A massless particle in a potential that changes its power in one dimension: local-energy bounds for a nonlocal operator

In the continuum in one dimension (ħ = c = 1), H = |p| + V(r), where |p| = √(−∇²), r = |x| and V = 4r³/(1 + r). Bound the lowest level E for even parity and odd parity. Gaps are relative to the kinetic energy.

Bounds are rounded outwards (lower ones down, upper ones up). Gaps come from the printed numbers.

Dividing out x turns the odd sector into the radial problem in D = 3 dimensions, and the even one has D = 1. The kernel of |p| is negative off the diagonal, so Barta's inequality survives: E ≥ inf L, with L = V + (|p|ψ)/ψ, for any positive ψ. Take ψ = z^h Q(z), with z = a²/(a² + r²), h = (D + 1)/2 and a polynomial Q. Since z^h is the Poisson kernel, |p| acts on it by a derivative in a, and further derivatives give |p|z^(h+j) = z^h Tⱼ(z)/a, with T₀ = 2hz − 1 and Tⱼ₊₁ = Tⱼ + [Tⱼ/2 − (1 − z)(hTⱼ + zTⱼ′)]/(h + j). For each number of terms, a is chosen anew and linear programs choose Q, which is rounded to integers, and interval arithmetic proves each infimum. The tables show L at a few radii, the Ritz upper bound from the same functions, and the gap between the two bounds.

For even parity, D = 1, and the recursion starts with T₀ = −1 + 2z, T₁ = −1/2 − 2z + 4z², T₂ = −3/8 − 3z/4 − 3z² + 6z³ and T₃ = −5/16 − z/2 − z² − 4z³ + 8z⁴.
- a = 1 and Q = 1 give L = V + (−1 + 2z) ≥ 0.9, tightest at r ≈ 0.39. This ψ has ⟨|p|⟩ = 1/2 and ⟨V⟩ ≈ 2.7268.
- a = 1.2 and Q = 1 + 2691z give L = V + (−13465 − 53800z + 107640z²)/(12Q) ≥ 1.01, tightest at r ≈ 0.55.
- a = 2 and Q = 7 − 26z + 26z² give L = V + (−15 + 186z − 728z² + 624z³)/(8Q) ≥ 1.124, tightest at r ≈ 0.43.
- a = 1.2 and Q = 2 − 25z + 128z² − 72z³ give L = V + (−75 − 30z − 2060z² + 5280z³ − 2880z⁴)/(6Q) ≥ 1.186, tightest at r ≈ 0.044 and 0.72.
- a = 1 and Q = 59 − 739z + 3802z² − 5661z³ + 3703z⁴ − 936z⁵ give L ≥ 1.2041, tightest at r ≈ 0.14, 0.43 and 0.83.
terms | L(0.06) | L(0.2) | L(0.4) | L(0.8) | L(2) | lower | upper | gap | lower bound's time
1 | 0.994 | 0.950 | 0.907 | 1.357 | 10.067 | 0.9 | 3.2268 | 268% | 7 ms
2 | 1.241 | 1.175 | 1.053 | 1.177 | 8.311 | 1.01 | 1.2554 | 28% | 0.2 s
3 | 1.192 | 1.160 | 1.125 | 1.269 | 4.167 | 1.124 | 1.2945 | 20% | 0.2 s
4 | 1.187 | 1.195 | 1.209 | 1.193 | 2.737 | 1.186 | 1.2084 | 2.6% | 0.3 s
6 | 1.2048 | 1.2044 | 1.2042 | 1.2043 | 1.3940 | 1.2041 | 1.20735 | 0.37% | 0.5 s
With up to eight terms Ritz reaches 1.20716, which leaves a gap of 0.35% of the kinetic energy, itself about 0.869.

For odd parity, D = 3, and the recursion starts with T₀ = −1 + 4z, T₁ = −1/4 − 2z + 6z², T₂ = −1/8 − z/2 − 3z² + 8z³ and T₃ = −5/64 − z/4 − 3z²/4 − 4z³ + 10z⁴.
- a = 1 and Q = 1 give L = V + (−1 + 4z) ≥ 2.47, tightest at r ≈ 0.63. This ψ has ⟨|p|⟩ = 3/2 and ⟨V⟩ ≈ 2.3023.
- a = 1.2 and Q = 1 + 3185z give L = V + (−5315 − 42440z + 127400z²)/(8Q) ≥ 2.59, tightest at r ≈ 0.69.
- a = 2 and Q = 15 − 49z + 42z² give L = V + (−8 + 137z − 420z² + 336z³)/(2Q) ≥ 2.71, tightest at r ≈ 0.48.
- a = 1.5 and Q = 3 − 16z + 27z² − 11z³ give L = V + (−97 + 2128z − 10800z² + 16640z³ − 7040z⁴)/(96Q) ≥ 2.804, tightest at r ≈ 0.56.
- a = 1.5 and Q = 1 + 4516z − 26871z² + 54945z³ − 35212z⁴ + 6057z⁵ give L ≥ 2.8411, tightest at r ≈ 0.27 and 0.75.
terms | L(0.12) | L(0.4) | L(0.8) | L(1.5) | L(4) | lower | upper | gap | lower bound's time
1 | 2.95 | 2.63 | 2.58 | 5.63 | 50.44 | 2.47 | 3.803 | 65% | 6 ms
2 | 3.08 | 2.78 | 2.63 | 5.15 | 47.44 | 2.59 | 2.906 | 15% | 0.2 s
3 | 2.79 | 2.72 | 2.80 | 2.87 | 51.58 | 2.71 | 3.107 | 19% | 0.2 s
4 | 2.871 | 2.816 | 2.832 | 2.817 | 51.43 | 2.804 | 2.8574 | 2.6% | 0.3 s
6 | 2.8457 | 2.8427 | 2.8415 | 2.8458 | 50.24 | 2.8411 | 2.84864 | 0.37% | 0.5 s
With up to eight terms Ritz reaches 2.84852, which leaves a gap of 0.36% of the kinetic energy, itself about 2.04.

The step from even parity to odd parity is between 1.633 and 1.645.